Temple and Schur bounds for V₆ as a ring of 6

All 6 sites are V⁴⁺ (s = 1/2). H = Σ J Sᵢ·Sⱼ over 6 bonds (model values, cm⁻¹):
J = 120 on 1–6, 2–3, 3–4, 4–5, 5–6
J = 90 on 1–2
Bound E(S), the lowest energy of total spin S, and find the ground state's spin.

Bounds are rounded outwards (lower ones down, upper ones up), and the squared elements w and the terms of Schur's sum are rounded up. Errors and differences come from the printed numbers.

With S(…) summing spins, H is H₀ = 120 S(1,5)·S₆ + 120 S(2,4)·S₃ plus V = 90 S₁·S₂ + 120 S₄·S₅. If S(1,5), S(1,5,6), S(2,4) and S(2,3,4) have spins a, b, c and d, H₀ has Kambe's levels ε = −60 a(a+1) + 60 b(b+1) − 60 c(c+1) + 60 d(d+1) − 90. Piece by piece,
  90 S₁·S₂ ≥ −90×(1/2)×(1/2 + 1) = −67.5
  120 S₄·S₅ ≥ −120×(1/2)×(1/2 + 1) = −90
So V ≥ −67.5 − 90 = −157.5.

By Weyl, a sector's nth level is at least its nth ε − 157.5; ρ is this bound for n = 2. Its first Kambe state has ⟨H⟩ = η ≥ E, where each bond of V adds J × projection factors × the dot product of the groups it joins. V's squared elements w to other states follow from 6j symbols, and only nonzero ones are listed. Temple gives E ≥ η − Σw/(ρ − η) if η < ρ. The Schur complement gives E ≥ L if L < ρ and Σ w/(ε − 157.5 − L) ≤ η − L.

S = 0, 5 multiplets: (a, b, c, d) = (1, 1/2, 1, 1/2) at ε = −240, (0, 1/2, 1, 1/2) at −120, (1, 1/2, 0, 1/2) at −120, (0, 1/2, 0, 1/2) at 0, …
  η = −240 + 90×(2/3)×(2/3)×(−3/4) + 120×(2/3)×(2/3)×(−3/4) = −310, and ρ = −277.5.
  To (0, 1/2, 1, 1/2) at −120: w = (90 − 120)²×1/12 = 75
  To (1, 1/2, 0, 1/2) at −120: w = (90 − 120)²×1/12 = 75
  To (0, 1/2, 0, 1/2) at 0: w = (90 + 120)²×1/16 < 2757
  To (1, 3/2, 1, 3/2) at 120: w = (90 + 120)²×1/72 = 612.5
  Temple: E ≥ −310 − 3519.5/32.5 ≥ −418.3, worse than Weyl's −397.5.
  Schur: L = −330.9 works, as 75/53.4 + 75/53.4 + 2757/173.4 + 612.5/293.4 ≤ 1.41 + 1.41 + 15.9 + 2.09 = 20.81 ≤ 20.9.

S = 1, 9 multiplets: (a, b, c, d) = (1, 1/2, 1, 1/2) at ε = −240, (0, 1/2, 1, 1/2) at −120, (1, 1/2, 0, 1/2) at −120, (1, 1/2, 1, 3/2) at −60, …
  η = −240 + 90×(2/3)×(2/3)×(1/4) + 120×(2/3)×(2/3)×(1/4) = −650/3, between −216.67 and −216.66, and ρ = −277.5.
  To (0, 1/2, 1, 1/2) at −120: w = (90 − 120)²×1/108 < 8.334
  To (1, 1/2, 0, 1/2) at −120: w = (90 − 120)²×1/108 < 8.334
  To (1, 1/2, 1, 3/2) at −60: w = (90 + 120)²×2/81 < 1089
  To (1, 3/2, 1, 1/2) at −60: w = (90 + 120)²×2/81 < 1089
  To (0, 1/2, 0, 1/2) at 0: w = (90 + 120)²×1/144 = 306.25
  To (0, 1/2, 1, 3/2) at 60: w = (90 − 120)²×1/54 < 16.67
  To (1, 3/2, 0, 1/2) at 60: w = (90 − 120)²×1/54 < 16.67
  To (1, 3/2, 1, 3/2) at 120: w = (90 + 120)²×5/648 < 340.3
  Temple fails, as η ≥ ρ.
  Schur: L = −278.3 works, as 8.334/0.8 + 8.334/0.8 + 1089/60.8 + 1089/60.8 + 306.25/120.8 + 16.67/180.8 + 16.67/180.8 + 340.3/240.8 ≤ 10.42 + 10.42 + 17.92 + 17.92 + 2.54 + 0.1 + 0.1 + 1.42 = 60.84 ≤ 61.63.

S = 2, 5 multiplets: (a, b, c, d) = (1, 1/2, 1, 3/2) at ε = −60, (1, 3/2, 1, 1/2) at −60, (0, 1/2, 1, 3/2) at 60, (1, 3/2, 0, 1/2) at 60, …
  η = −60 + 90×(2/3)×(1/3)×(3/4) + 120×(1/3)×(2/3)×(3/4) = −25. The lowest ε is degenerate, so Weyl's E ≥ −217.5 stands.

Diagonalization certifies −323.37 ≤ E(0) ≤ −323.36. Errors from that upper end, relative to η − E ≈ −310 + 323.36 = 13.36, with Schur and Ritz keeping the lowest Kambe states exactly:
  Weyl: ≥ −397.5 (555%)
  Temple: ≥ −418.3 (711%)
  1 state: ≥ −330.9 (56%), ≤ −310 (100%)
  3 states: ≥ −329.1 (43%), ≤ −311.0 (93%)
  4 states: ≥ −324.32 (7.2%), ≤ −319.6 (28%)
Second-order perturbation theory, −310 − 75/120 − 75/120 − 2757/240 − 612.5/360 ≈ −324.4, is too low by 7.8% of η − E.

For other spins Weyl gives E(3) ≥ −37.5 from (1, 3/2, 1, 3/2). So S = 0 is lowest, by between −278.3 + 323.36 = 45.06 and −216.66 + 323.37 = 106.71 cm⁻¹.